Hyperradial lower bounds for the N–N–N trimer, with and without a three-body force

Three point particles, N–N–N (N is a nucleon with a spin-averaged force), are at rest in the continuum with no orbital angular momentum, symmetric in their positions. They have ħ²/2m = 20.735, and the model potential
v(r) = 2000 exp(−4r)/r − 122 exp(−0.7r)/r.
A three-body term W exp(−(ρ/2)²) depends on the hyperradius, ρ² = Σ|rᵢ − R|², where R is the centre of mass. Energies are in MeV and lengths in fm. Bound the ground-state energy E for W = −10, 0 and 4.

Bounds are rounded outwards (lower ones down, upper ones up), with Hall–Post levels rounded down and the K = 0 averages up. Gaps come from the printed numbers.

Pairs. With its coefficients rounded (the levels use them unrounded), an exact identity for the kinetic energy reads 27.65 (p₁₂² + p₁₃² + p₂₃²), with p₁₂ = (p₁ − p₂)/2 and likewise (Hall–Post). The pairs' lowest levels then give E ≥ 3 × (−1.427) = −4.281 for W ≥ 0, and a negative W can be added at its full depth.

The hyperradial bound. At fixed ρ, let U(ρ) be the lowest level of 20.735(ℒ² + 15/4)/ρ² + Σv, where the hyperangular Laplacian ℒ² is K(K + 4) on harmonics of degree K. Replacing that operator by U can only lower H, so E is above the lowest level of −20.735 d²/dρ² + U plus the three-body term. Truncating the harmonics would overestimate U. Instead, the harmonics left out lend their excess kinetic energy to the pairs, a share γ to each. With P the projector on those kept, v becomes the Schur complement [P(v + γ)⁻¹P]⁻¹ − γ, which underestimates U. Any fixed K fails far out. There one cuts a cap around each pair's collisions, with Neumann edges, and solves that pair alone, which holds for all larger ρ too. Below, the average over shapes is an uncertified overestimate of U, and the rest are lower bounds; a dash leaves it to the caps.
ρ | K = 0 average | K ≤ 6 | K ≤ 16 | K ≤ 36 | K ≤ 96 | caps
1.1 | 308.5 | 120.8 | 123.9 | 123.9 | 123.9 | −90.59
1.5 | 95.80 | 3.12 | 8.03 | 8.04 | 8.04 | −90.59
2.2 | 15.19 | −20.19 | −14.94 | −14.85 | −14.85 | −79.44
2.8 | 2.48 | −16.42 | −12.24 | −11.99 | −11.99 | −46.65
4 | −0.97 | – | −6.67 | −6.00 | −5.99 | −22.91
5 | −0.68 | – | −4.50 | −3.56 | −3.53 | −13.47
7 | −0.08 | – | −2.83 | −1.73 | −1.58 | −5.50
11 | 0.17 | – | – | −1.19 | −0.64 | −1.68
17 | 0.14 | – | – | – | −0.39 | −0.67
33 | 0.06 | – | – | – | – | −0.24
90 | 0.01 | – | – | – | – | −0.15
The well's bottom is at least −14.93, near ρ = 2.2. Concavity in v carries the bounds between grid points, and the radial problem uses a fine step function below them, or below the 15/4 term plus Σ min v where that is higher.

Lower bounds on E, each with its gap to the best upper bound (under Results), relative to that bound's size. Except for Hall–Post, a time covers only that row's new bounds on U, without the radial problem:
method | W = −10 | W = 0 | W = 4 | time
Hall–Post | −14.281 (290%) | −4.281 (49%) | −4.281 (63%) | 0.02 s
caps and min v | −53.1 (1348%) | −50.3 (1647%) | −49.3 (1782%) | 6.8 s
K ≤ 6 | −14.0 (282%) | −13.5 (369%) | −13.4 (412%) | 1.6 s
K ≤ 16 | −4.506 (23%) | −3.817 (33%) | −3.597 (37%) | 2.5 s
K ≤ 36 | −3.870 (5.6%) | −3.080 (6.9%) | −2.819 (7.6%) | 4.2 s
K ≤ 96 | −3.839 (4.7%) | −3.034 (5.3%) | −2.765 (5.6%) | 13 s
At W = 0 the hyperradial bound passes Hall–Post at K ≤ 16.

Temple's bound is not used, as ⟨H²⟩ was not available in closed form. Upper bounds ⟨H⟩ come from sums of correlated Gaussians, each timed from an already tuned start:
W | Gaussians | ⟨H⟩ | time
−10 | 16 | −3.665 | 0.7 s
−10 | 48 | −3.666 | 10 s
0 | 16 | −2.880 | 1.2 s
0 | 48 | −2.880 | 9.3 s
4 | 16 | −2.618 | 0.9 s
4 | 48 | −2.619 | 9.9 s

Results. The deepest pair is in [−0.1313, −0.1312]. For W = −10, −3.839 ≤ E ≤ −3.666 (the trial state's rms ρ is 4.39); no function of ρ alone was found to bind. For W = 0, −3.034 ≤ E ≤ −2.880 (the trial state's rms ρ is 4.84); no function of ρ alone was found to bind. For W = 4, −2.765 ≤ E ≤ −2.619 (the trial state's rms ρ is 5.04); no function of ρ alone was found to bind.